Density-matrix bounds for HSC⁺ as the C–S bond stretches, (8e, 8o)

The model geometry is Cs, with these bond lengths in Å: C–S 1.60; S–H 1.42. Angle: H–S–C 69°. From there C–S is set to r = 1.4, 1.6, 1.9, 2.3, 2.7, 3.2 and 4 Å, the pieces moving rigidly. At each point H is the Coulomb Hamiltonian of 8 electrons in the 8 natural orbitals of a ¹A′ CASSCF/cc-pVDZ solution, with 7 inner orbitals (6 a′, 1 a″) kept full. This finite model is defined by its integrals in double precision, and its lower bounds say nothing about the continuum.

Orbitals at 1.6 Å (Cs labels; main atomic weights):
1 (a′): σ(C–S); S 3p 56%, C 2s 21%
2 (a′): σ(S–H); S 3p 50%, H 1s 30%
3 (a″): π(C–S); S 3p 69%, C 2p 30%
4 (a′): on C; C 2s 61%, C 2p 35%
5 (a″): π*(C–S); C 2p 68%, S 3p 30%
6 (a′): in-plane π*(C–S); C 2p 86%, S 3p 10%
7 (a′): σ*(C–S); S 3p 42%, C 2p 23%, H 1s 19%
8 (a′): σ*(C–S, S–H); H 1s 34%, S 3p 31%

E(r) is H's lowest singlet eigenvalue, in millihartree (mEh) from −435.519 hartree. The correlation energy will mean its depth below the restricted Hartree–Fock solution of H that is reached from Φ, the closed-shell determinant of these orbitals with most weight in that state. How do the lower bounds hold up along this path, and do MP2 or coupled cluster fall below them?

Energy bounds are rounded outwards (lower ones down, upper ones up), and MP2, CCSD and CCSD(T) energies towards E. The bounds' gaps, and the percentages that follow, come from the printed numbers.

⟨H⟩ is linear in the one- and two-electron density matrices (the moments), so its minimum under conditions that every state obeys is a lower bound, here certified in interval arithmetic. The minimizing moments are called the optimum. With annihilators a, occupations n = a†a and their total N, ⟨B†B⟩ ≥ 0 for any linear combination B of monomials aa (D), a†a† (Q) or a†a (G). For aaa (T1) or a†aa (T2), the three-electron terms cancel in ⟨B†B + BB†⟩ ≥ 0. The moments are spin-invariant, and obey the sum rules ⟨X(N − 8)⟩ = ⟨XS_z⟩ = 0 for X = 1 or a†a.

Full CI gives the trial state Ψ (¹A′), which is numerically exact, so the gaps below are the lower bounds' own slack.
r | natural occupations | weight of Φ | correlation energy | E ≤
1.4 Å | 1.98 1.96 1.95 1.95 0.05 0.05 0.03 0.02 | 0.92 | 99.7 | −56.358
1.6 Å | 1.97 1.96 1.94 1.93 0.07 0.07 0.04 0.02 | 0.90 | 112 | −114.546
1.9 Å | 1.96 1.95 1.91 1.89 0.12 0.07 0.07 0.03 | 0.86 | 135 | −90.027
2.3 Å | 1.96 1.94 1.85 1.72 0.29 0.14 0.06 0.03 | 0.76 | 158 | −29.59
2.7 Å | 1.97 1.95 1.78 1.38 0.62 0.22 0.05 0.03 | 0.58 | 169 | 8.86
3.2 Å | 1.97 1.95 1.57 1.14 0.86 0.43 0.05 0.03 | 0.40 | 227 | 33.84
4 Å | 1.97 1.95 1.20 1.03 0.97 0.80 0.04 0.03 | 0.24 | 217 | 48.5

Lower bounds, with each gap as a share of the correlation energy:
r | DQ | DQG | DQG+T1 | DQG+T1+T2
1.4 Å | −839 (785%) | −82.7 (26%) | −64.22 (7.9%) | −57.072 (0.72%)
1.6 Å | −1324 (1080%) | −140.5 (23%) | −122.95 (7.5%) | −115.489 (0.84%)
1.9 Å | −1829 (1288%) | −116.4 (20%) | −100.60 (7.8%) | −91.881 (1.4%)
2.3 Å | −2243 (1401%) | −58.3 (18%) | −45.21 (9.9%) | −34.60 (3.2%)
2.7 Å | −2497 (1483%) | −21.8 (18%) | −11.3 (12%) | −0.35 (5.4%)
3.2 Å | −2758 (1230%) | −0.4 (15%) | 7.4 (12%) | 16.56 (7.6%)
4 Å | −3098 (1450%) | 8.1 (19%) | 12.5 (17%) | 19.4 (13%)
mean seconds | 0.3 | 0.5 | 0.8 | 6.2

Next is the DQG optimum, uncertified. An eigenvalue is the least value of a condition's mean square over B with coefficients of norm 1 (– if above −10⁻⁵). At 2.3 Å, 2.7 Å, 3.2 Å and 4 Å another singlet is so close that the optimum may resemble a mixture of states.
r | DQG gap | largest difference from Ψ's occupations | T1 eigenvalue | T2 eigenvalue | gap closed by T1
1.4 Å | 26.342 | 0.018 | −0.022 | −0.031 | 70%
1.6 Å | 25.954 | 0.023 | −0.023 | −0.033 | 68%
1.9 Å | 26.373 | 0.034 | −0.023 | −0.033 | 60%
2.3 Å | 28.71 | 0.054 | −0.030 | −0.037 | 46%
2.7 Å | 30.66 | 0.074 | −0.037 | −0.051 | 34%
3.2 Å | 34.24 | 0.15 | −0.050 | −0.072 | 23%
4 Å | 40.4 | 0.12 | −0.069 | −0.12 | 11%

At 1.6 Å, Ψ has the leading weights |22220000⟩ 0.904, |22200200⟩ 0.021, |22022000⟩ 0.016 (digits are occupations of that point's natural orbitals, in order). The DQG optimum violates T2, for example on orbitals 2 [σ(S–H)], 5 [π*(C–S)], 7 [σ*(C–S)] and 8 [σ*(C–S, S–H)]. Take B₁ = a†₅↓a₇↑a₂↓ and B₂ = a†₅↓a₈↑a₂↓ (braces are anticommutators).
rounded mean of | Ψ | DQG
{B₁†, B₁} = n₂↓(1−n₅↓)n₇↑ + (1−n₂↓)n₅↓(1−n₇↑) = n₅↓ − n₂↓n₅↓ + n₂↓n₇↑ − n₅↓n₇↑ | 0.010 | 0.003
{B₂†, B₂} = n₂↓(1−n₅↓)n₈↑ + (1−n₂↓)n₅↓(1−n₈↑) | 0.007 | 0.002
{B₁†, B₂} = [n₂↓(1−n₅↓) − (1−n₂↓)n₅↓]a†₇↑a₈↑ = (n₂↓ − n₅↓)a†₇↑a₈↑ | 0.003 | 0.009
In the last column the cross term's size exceeds the Cauchy–Schwarz limit √(0.003×0.002) = 0.002. For B = B₁ − B₂, ⟨B†B + BB†⟩ = 0.003 + 0.002 − 2×0.009 = −0.013, against 0.011 in Ψ. Alone, this 2×2 block gives E ≥ −140.2, closing 1.2% of the gap.

That optimum also violates T1, for example on orbitals 2 [σ(S–H)], 4 [on C] and 6 [in-plane π*(C–S)]. Take B₁ = a₄↓a₄↑a₂↑ and B₂ = a₆↓a₆↑a₂↑.
rounded mean of | Ψ | DQG
{B₁†, B₁} = n₂↑n₄↑n₄↓ + (1−n₂↑)(1−n₄↑)(1−n₄↓) = 1 − n₂↑ − n₄↑ − n₄↓ + n₂↑n₄↑ + n₂↑n₄↓ + n₄↑n₄↓ | 0.942 | 0.954
{B₂†, B₂} = n₂↑n₆↑n₆↓ + (1−n₂↑)(1−n₆↑)(1−n₆↓) | 0.037 | 0.021
{B₁†, B₂} = [n₂↑ + (1−n₂↑)]a†₄↑a†₄↓a₆↓a₆↑ = a†₄↑a†₄↓a₆↓a₆↑ | −0.146 | −0.170
In the last column the cross term's size exceeds the Cauchy–Schwarz limit √(0.954×0.021) = 0.142. For B = B₁ + 5B₂, ⟨B†B + BB†⟩ = 0.954 + 25×0.021 − 10×0.170 = −0.221, against 0.407 in Ψ. Alone, this 2×2 block gives E ≥ −140.3, closing 0.8% of the gap.

At 4 Å, where the DQG gap is largest in mEh, Ψ has the leading weights |22220000⟩ 0.242, |22111100⟩ 0.224, |22202000⟩ 0.223. The DQG optimum violates T1, for example on orbitals 3 [σ(C–S)], 4 [π(C–S)], 5 [π*(C–S)] and 6 [σ*(C–S)]. Take B₁ = a₅↑a₃↓a₃↑ and B₂ = a₆↑a₄↓a₃↑.
rounded mean of | Ψ | DQG
{B₁†, B₁} = n₃↑n₃↓n₅↑ + (1−n₃↑)(1−n₃↓)(1−n₅↑) = 1 − n₃↑ − n₃↓ − n₅↑ + n₃↑n₃↓ + n₃↑n₅↑ + n₃↓n₅↑ | 0.377 | 0.385
{B₂†, B₂} = n₃↑n₄↓n₆↑ + (1−n₃↑)(1−n₄↓)(1−n₆↑) | 0.156 | 0.016
{B₁†, B₂} = [n₃↑ + (1−n₃↑)]a†₃↓a†₅↑a₆↑a₄↓ = a†₃↓a†₅↑a₆↑a₄↓ | −0.241 | −0.129
In the last column the cross term's size exceeds the Cauchy–Schwarz limit √(0.385×0.016) = 0.078. For B = B₁ + 3B₂, ⟨B†B + BB†⟩ = 0.385 + 9×0.016 − 6×0.129 = −0.245, against 0.335 in Ψ. Alone, this 2×2 block gains next to nothing.

That optimum also violates T2, for example on orbitals 3 [σ(C–S)], 4 [π(C–S)], 5 [π*(C–S)] and 6 [σ*(C–S)]. Take B₁ = a†₃↓a₄↓a₄↑ and B₂ = a†₆↑a₅↑a₄↑.
rounded mean of | Ψ | DQG
{B₁†, B₁} = (1−n₃↓)n₄↑n₄↓ + n₃↓(1−n₄↑)(1−n₄↓) = n₃↓ − n₃↓n₄↑ − n₃↓n₄↓ + n₄↑n₄↓ | 0.377 | 0.411
{B₂†, B₂} = n₄↑n₅↑(1−n₆↑) + (1−n₄↑)(1−n₅↑)n₆↑ | 0.156 | 0.008
{B₁†, B₂} = [n₄↑ + (1−n₄↑)]a†₄↓a†₆↑a₅↑a₃↓ = a†₄↓a†₆↑a₅↑a₃↓ | −0.241 | −0.129
In the last column the cross term's size exceeds the Cauchy–Schwarz limit √(0.411×0.008) = 0.057. For B = B₁ + 3B₂, ⟨B†B + BB†⟩ = 0.411 + 9×0.008 − 6×0.129 = −0.291, against 0.335 in Ψ. Alone, this 2×2 block gains next to nothing.

MP2, CCSD (iterated from the CISD amplitudes) and CCSD(T) are floating-point values for the same H, on the restricted Hartree–Fock solution that Φ relaxes to. A value below a lower bound is marked with the first rung that shows it. A – means that the method was not run, the reference being too poor, or did not converge. A ? means that the printed bounds do not decide. Unmarked values lie above E.
r | HOMO–LUMO gap (hartree) | MP2 | CCSD | CCSD(T)
1.4 Å | 0.63 | −37.4 | −53.9 | −55.74
1.6 Å | 0.58 | −90.2 | −110.3 | −113.70
1.9 Å | 0.46 | −53.3 | −82.0 | −88.69
2.3 Å | 0.40 | 55.6 | −16.1 | −33.3 ?
2.7 Å | 0.39 | 125.0 | 18.6 | −79.0 < DQG
3.2 Å | 0.18 | 202.8 | 42.7 | −95.6 < DQG
4 Å | 0.14 | 223.6 | – | –
CCSD(T) is below this H's exact energy at 2.7 Å and 3.2 Å, at 3.2 Å by at least 16.56 − (−95.6) = 112.16 mEh (49% of the correlation energy).

One point's lower bound and another's upper bound enclose E(4 Å) − E(1.6 Å), which the trial energies put at 163.046.
conditions | at least | at most | width over that
DQG | 8.1 − (−114.546) = 122.646 | 48.5 − (−140.5) = 189 | 41%
DQG+T1 | 12.5 − (−114.546) = 127.046 | 48.5 − (−122.95) = 171.45 | 27%
DQG+T1+T2 | 19.4 − (−114.546) = 133.946 | 48.5 − (−115.489) = 163.989 | 18%
DQG+T1 proves that 1.6 Å is the lowest of these points in this orbital space, whereas DQG cannot rule out 1.9 Å.